Checking a proposed bound for eight Majorana fermions with nine couplings

The γᵢ are Hermitian, with γᵢγⱼ + γⱼγᵢ = 2δᵢⱼ, and act on 16 states, of both fermion parities. A string is a Hermitian product such as iγ₁γ₂, and squares to 1. A bound on the lowest eigenvalue E₀ is claimed by adding the numbered lines. Is the proof sound, and is the claim true?
  (a) H = iγ₁γ₃ + 4iγ₃γ₈ − 3γ₁γ₂γ₄γ₇ + 2γ₁γ₂γ₆γ₈ + 4γ₁γ₃γ₄γ₇ + 3γ₁γ₄γ₅γ₇ + γ₃γ₄γ₅γ₇ + 2γ₃γ₄γ₇γ₈ − 2γ₄γ₅γ₆γ₈
    (1) iγ₁γ₃ − 3γ₁γ₂γ₄γ₇ + 3γ₁γ₄γ₅γ₇ ≥ −√19, as these anticommute
    (2) 4γ₁γ₃γ₄γ₇ + 4iγ₃γ₈ − 2γ₄γ₅γ₆γ₈ ≥ −6, as these anticommute
    (3) γ₃γ₄γ₅γ₇ ≥ −1
    (4) 2γ₁γ₂γ₆γ₈ + 2γ₃γ₄γ₇γ₈ ≥ −2, as when one string is ±1 the rest have mean 0
    Claim: E₀ ≥ −9 − √19
  (b) H = 2iγ₁γ₃ − 2iγ₃γ₈ + γ₁γ₂γ₄γ₇ + 2γ₁γ₂γ₆γ₈ + 2γ₁γ₃γ₄γ₇ + γ₁γ₄γ₅γ₇ + γ₃γ₄γ₅γ₇ − 2γ₃γ₄γ₇γ₈ + γ₄γ₅γ₆γ₈
    (1) iγ₁γ₃ + γ₃γ₄γ₅γ₇ − 2iγ₃γ₈ ≥ −√6, as these anticommute
    (2) γ₁γ₂γ₄γ₇ + γ₁γ₄γ₅γ₇ ≥ −√2, as these anticommute
    (3) 2γ₁γ₃γ₄γ₇ + 2γ₁γ₂γ₆γ₈ − 2γ₃γ₄γ₇γ₈ ≥ −2√3, as these anticommute
    (4) γ₄γ₅γ₆γ₈ ≥ −1
    Claim: E₀ ≥ −1 − √2 − 2√3 − √6

Proved bounds are rounded outwards (lower ones down, upper ones up). Percentages come from the rounded numbers as printed.

(a) Line by line:
(1) (iγ₁γ₃ − 3γ₁γ₂γ₄γ₇ + 3γ₁γ₄γ₅γ₇)² = 19, so the minimum is −√19.
(2) (4γ₁γ₃γ₄γ₇ + 4iγ₃γ₈ − 2γ₄γ₅γ₆γ₈)² = 36, so the minimum is −6.
(3) (γ₃γ₄γ₅γ₇)² = 1, so the minimum is −1.
(4) (2γ₁γ₂γ₆γ₈ + 2γ₃γ₄γ₇γ₈)² = 8, so the minimum is −2√2, not −2. It is reached where no one string is ±1.
The left sides add up to H. With line (4) corrected, the argument proves only E₀ ≥ −√19 − 6 − 1 − 2√2 = −7 − 2√2 − √19 ≥ −14.1874, against the claimed −9 − √19 ≈ −13.3589.

For an upper bound, start from the uniform mixture with iγ₁γ₅ = 1, iγ₄γ₇ = iγ₃γ₈ = −1. With c = cos θ and s = sin θ, U = exp(iθG/2) has U†PU = cP + i·sPG if P anticommutes with G. Apply U in turn for
  G = iγ₃γ₅, c₁ = 15/17, s₁ = 8/17
  G = iγ₂γ₅, c₂ = 21/29, s₂ = −20/29
  G = γ₃γ₄γ₅γ₆, c₃ = 24/25, s₃ = −7/25
  G = iγ₁γ₂γ₃γ₄γ₆γ₇, c₄ = 24/25, s₄ = 7/25
Only products of the fixed strings have nonzero means in the starting state, so ⟨iγ₁γ₃⟩ = −s₁c₃ = −192/425, ⟨iγ₃γ₈⟩ = −c₁c₃c₄ = −1728/2125, ⟨γ₁γ₂γ₄γ₇⟩ = −c₁s₂c₃ = 288/493, ⟨γ₁γ₂γ₆γ₈⟩ = −c₁s₄ = −21/85, ⟨γ₁γ₃γ₄γ₇⟩ = −s₁ = −8/17, ⟨γ₁γ₄γ₅γ₇⟩ = −c₁c₂c₄ = −1512/2465, ⟨γ₃γ₄γ₅γ₇⟩ = 0, ⟨γ₃γ₄γ₇γ₈⟩ = −c₁c₄ = −72/85, ⟨γ₄γ₅γ₆γ₈⟩ = −c₁s₃ = 21/85. This gives ⟨H⟩ = −192/425 + 4·(−1728/2125) − 3·(288/493) + 2·(−21/85) + 4·(−8/17) + 3·(−1512/2465) + 2·(−72/85) − 2·(21/85) ≤ −11.8618. That does not contradict the claim.

On any set of mutually anticommuting strings P, Σ⟨P⟩² ≤ 1, because the operator Σ⟨P⟩P has the mean Σ⟨P⟩² and squares to that same number. These inequalities can be added with weights. The weighted sets
  8 × {γ₁γ₂γ₄γ₇, γ₁γ₃γ₄γ₇, γ₁γ₄γ₅γ₇}
  3 × {iγ₃γ₈, γ₁γ₃γ₄γ₇, γ₃γ₄γ₅γ₇}
  1 × {iγ₁γ₃, iγ₃γ₈, γ₁γ₂γ₆γ₈}
  6 × {iγ₃γ₈, γ₁γ₃γ₄γ₇, γ₄γ₅γ₆γ₈}
  4 × {iγ₁γ₃, γ₁γ₂γ₆γ₈, γ₃γ₄γ₇γ₈}
  1 × {γ₁γ₂γ₆γ₈, γ₁γ₃γ₄γ₇, γ₃γ₄γ₇γ₈}
add up to 5⟨iγ₁γ₃⟩² + 10⟨iγ₃γ₈⟩² + 8⟨γ₁γ₂γ₄γ₇⟩² + 6⟨γ₁γ₂γ₆γ₈⟩² + 18⟨γ₁γ₃γ₄γ₇⟩² + 8⟨γ₁γ₄γ₅γ₇⟩² + 3⟨γ₃γ₄γ₅γ₇⟩² + 5⟨γ₃γ₄γ₇γ₈⟩² + 6⟨γ₄γ₅γ₆γ₈⟩² ≤ 23. By Cauchy–Schwarz, with each squared coupling divided by its coefficient in that sum,
  ⟨H⟩² ≤ 23·(1/5 + 16/10 + 9/8 + 4/6 + 16/18 + 9/8 + 1/3 + 4/5 + 4/6) = 30659/180,
so E₀ ≥ −13.0510. The claim is true, though its proof was not sound.

Hence −13.0510 ≤ E₀ ≤ −11.8618, a gap of 10% of the trial energy's depth below the spectrum's mean (at 0). Numerically (uncertified) E₀ ≈ −12.2490, so the lower bound has 67% of the slack.

(b) Line by line:
(1) (iγ₁γ₃ + γ₃γ₄γ₅γ₇ − 2iγ₃γ₈)² = 6, so the minimum is −√6.
(2) (γ₁γ₂γ₄γ₇ + γ₁γ₄γ₅γ₇)² = 2, so the minimum is −√2.
(3) (2γ₁γ₃γ₄γ₇ + 2γ₁γ₂γ₆γ₈ − 2γ₃γ₄γ₇γ₈)² = 12, so the minimum is −2√3.
(4) (γ₄γ₅γ₆γ₈)² = 1, so the minimum is −1.
The left sides add up to H − (iγ₁γ₃), not to H. With the missing term bounded by its size, the argument proves only E₀ ≥ −√6 − √2 − 2√3 − 1 − 1 = −2 − √2 − 2√3 − √6 ≥ −9.3279, against the claimed −1 − √2 − 2√3 − √6 ≈ −8.3278.

For an upper bound, start from the uniform mixture with iγ₁γ₅ = iγ₃γ₈ = 1, iγ₄γ₇ = −1. Apply U in turn for
  G = iγ₁γ₈, c₁ = 4/5, s₁ = −3/5
  G = iγ₂γ₅, c₂ = 21/29, s₂ = 20/29
  G = γ₁γ₂γ₃γ₆, c₃ = 12/13, s₃ = −5/13
Then ⟨iγ₁γ₃⟩ = ⟨γ₁γ₃γ₄γ₇⟩ = s₁ = −3/5, ⟨iγ₃γ₈⟩ = ⟨γ₃γ₄γ₇γ₈⟩ = c₁c₃ = 48/65, ⟨γ₁γ₂γ₄γ₇⟩ = −c₁s₂ = −16/29, ⟨γ₁γ₂γ₆γ₈⟩ = c₁s₃ = −4/13, ⟨γ₁γ₄γ₅γ₇⟩ = −c₁c₂c₃ = −1008/1885, ⟨γ₃γ₄γ₅γ₇⟩ = ⟨γ₄γ₅γ₆γ₈⟩ = 0. This gives ⟨H⟩ = 2·(−3/5) − 2·(48/65) − 16/29 + 2·(−4/13) + 2·(−3/5) − 1008/1885 − 2·(48/65) = −2660/377 ≤ −7.0557. That does not contradict the claim.

The weighted sets
  2 × {γ₁γ₂γ₄γ₇, γ₁γ₃γ₄γ₇, γ₁γ₄γ₅γ₇}
  1 × {iγ₁γ₃, iγ₃γ₈, γ₃γ₄γ₅γ₇}
  1 × {iγ₃γ₈, γ₁γ₃γ₄γ₇, γ₃γ₄γ₅γ₇}
  2 × {iγ₃γ₈, γ₁γ₃γ₄γ₇, γ₄γ₅γ₆γ₈}
  4 × {iγ₁γ₃, γ₁γ₂γ₆γ₈, γ₃γ₄γ₇γ₈}
add up to 5⟨iγ₁γ₃⟩² + 4⟨iγ₃γ₈⟩² + 2⟨γ₁γ₂γ₄γ₇⟩² + 4⟨γ₁γ₂γ₆γ₈⟩² + 5⟨γ₁γ₃γ₄γ₇⟩² + 2⟨γ₁γ₄γ₅γ₇⟩² + 2⟨γ₃γ₄γ₅γ₇⟩² + 4⟨γ₃γ₄γ₇γ₈⟩² + 2⟨γ₄γ₅γ₆γ₈⟩² ≤ 10. By Cauchy–Schwarz,
  ⟨H⟩² ≤ 10·(4/5 + 4/4 + 1/2 + 4/4 + 4/5 + 1/2 + 1/2 + 4/4 + 1/2) = 66,
so E₀ ≥ −√66 ≥ −8.1241. The claim is true, though its proof was not sound.

Hence −8.1241 ≤ E₀ ≤ −7.0557, a gap of 15% of the trial energy's depth below the spectrum's mean (at 0). Numerically E₀ ≈ −7.6465, so the upper bound has 55% of the slack.